Eight spin-½ electrons on Haldane's sphere at 2l = 5 with V₀, V₁ and V₂ repulsion, total spin 0

N = 8 spin-½ electrons share the 6 orbitals of one Landau level on a sphere, a finite shell with l = 5/2. That is the value 2l = (3/4) N − 1 of the singlet ν = 4/3 state. With n_m the number of pairs of angular momentum 2l − m (spin triplets for odd m, singlets otherwise), and Haldane's pseudopotentials V_m as coefficients,
H = n₀ + 0.5 n₁ + 0.25 n₂.
Bound the lowest energy E with total spin S = 0.

After allowing for any numerical error, bounds are rounded outwards (lower ones down, upper ones up), and the certificate's constant down. Gaps come from the printed numbers.

The 6 numbers n_m ≥ 0 sum to 28, of which S(S + 1)/2 + 3N(N − 2)/8 = 18 are triplets. Spread evenly over the pair states they give 11.471, the mean energy of all 105 states with S = S_z = 0. The best S = 0 vector in 29 occupation states (10 ms) gives E ≤ 10.158. Gaps to the upper bound are given as shares of the 1.313 gained below that mean.

Minimizing ⟨H⟩ over mean n_m, under conditions that every state obeys, bounds E from below. The rank-k density multipole has the square G_k = 8 + 2 Σ R_k(m) n_m ≥ 0, where the 6j symbol in R_k(m) = 6(−1)^m{5/2 5/2 5−m; 5/2 5/2 k} makes it a polynomial in x = (5 − m)(6 − m)/17.5 − 1: R₁ = x, R₂ = (105 x² + 6 x − 35)/64. The spin density gives G′_k = 24 + 2 (Σ_triplet − 3 Σ_singlet) R_k n_m ≥ 0. The four holes form h_m = n_m − (1/3) w_m ≥ 0 pairs in a channel of w_m states, so n₀ ≥ 11/3, n₁ ≥ 9, n₂ ≥ 7/3 and so on.
With G₁ alone, the minimum 9.357 has n₁ = 96/7, n₂ = 10 and n₃ = 30/7, where R₁ ≈ 0.143, −0.314, −0.657 and G₁ = 0.
With G₁ and G₂ alone, the minimum 9.813 has n₀ = 115/27, n₁ = 173/21, n₂ = 155/27 and n₃ = 205/21, where R₂ ≈ 0.357, −0.500, −0.414, 0.100 and G₁ = G₂ = 0.
Each row gives the bound, and the multipole that its minimum violates most (relative to its constant term), both from unrounded n_m.
conditions | E ≥ | gap | worst multipole | time
G_k, k ≤ 1 | 9.357 | 61% | G₂ = −13 | <1 ms
G_k, k ≤ 2 | 9.813 | 26% | G′₄ = −4.7 | <1 ms
all G_k, G′_k | 9.901 | 20% | all ≥ 0 | 1 ms
+ holes | 10.071 | 6.6% | all ≥ 0 | 1 ms

A rounded certificate for the full linear program subtracts
0.3125 G₁ + 0.1071 h₀ + 0.1071 h₄ + 0.2143 h₅ − 0.0357 (triplets − 18)
from H, leaving the constant −2.42850 and pair energies ≥ 0.44640. So E ≥ 28·0.44640 − 2.42850 ≥ 10.070. The best trial state's excess of 0.088 over that sits, by unrounded values, in h₄ (53%), h₅ (30%) and h₀ (16%), with the other 1% in smaller terms. The unrounded certificate, which isn't printed, proves the stronger 10.071.

For cubic O, O†O + OO† has no three-body part, so it constrains the n_m too. Its positivity for O = a†a†a† (T1: 10 blocks up to 2×2, 20 ms) leaves the bound as it is. Adding O = a†a†a (T2: 15 blocks up to 6×6, 40 ms) gives 10.116 (gap 3.2%). In all, 10.116 ≤ E ≤ 10.158, with the lower bound from the run with T2, whose own certificate isn't printed.

The mean n_m at each optimum, and the structure factor from all the unrounded n_m (uncertified):
m | x | spread evenly | linear program | + T1, T2 | best trial
0 | 0.71 | 5.24 | 3.67 | 3.73 | 3.79
1 | 0.14 | 10.80 | 10.14 | 10.31 | 10.34
2 | −0.31 | 3.33 | 5.33 | 4.91 | 4.77
3 | −0.66 | 6.00 | 6.86 | 6.69 | 6.54
4 | −0.89 | 1.43 | 1.00 | 1.35 | 1.43
5 | −1.00 | 1.20 | 1.00 | 1.00 | 1.12
G_k/8 for k = 1, …, 5, linear program: 0, 0.09, 0.85, 0.56, 0.42.
+ T1, T2: 0.00, 0.17, 0.74, 0.51, 0.48.
Best trial: 0.00, 0.23, 0.68, 0.54, 0.47.

The same conditions, spin by spin:
S | E ≥ | E ≤
0 | 10.116 | 10.158
1 | 10.056 | 10.181
2 | 10.029 | 10.251
No spin is excluded for the ground state. A Zeeman term −B S_z forces S = 2 when B > 0.195.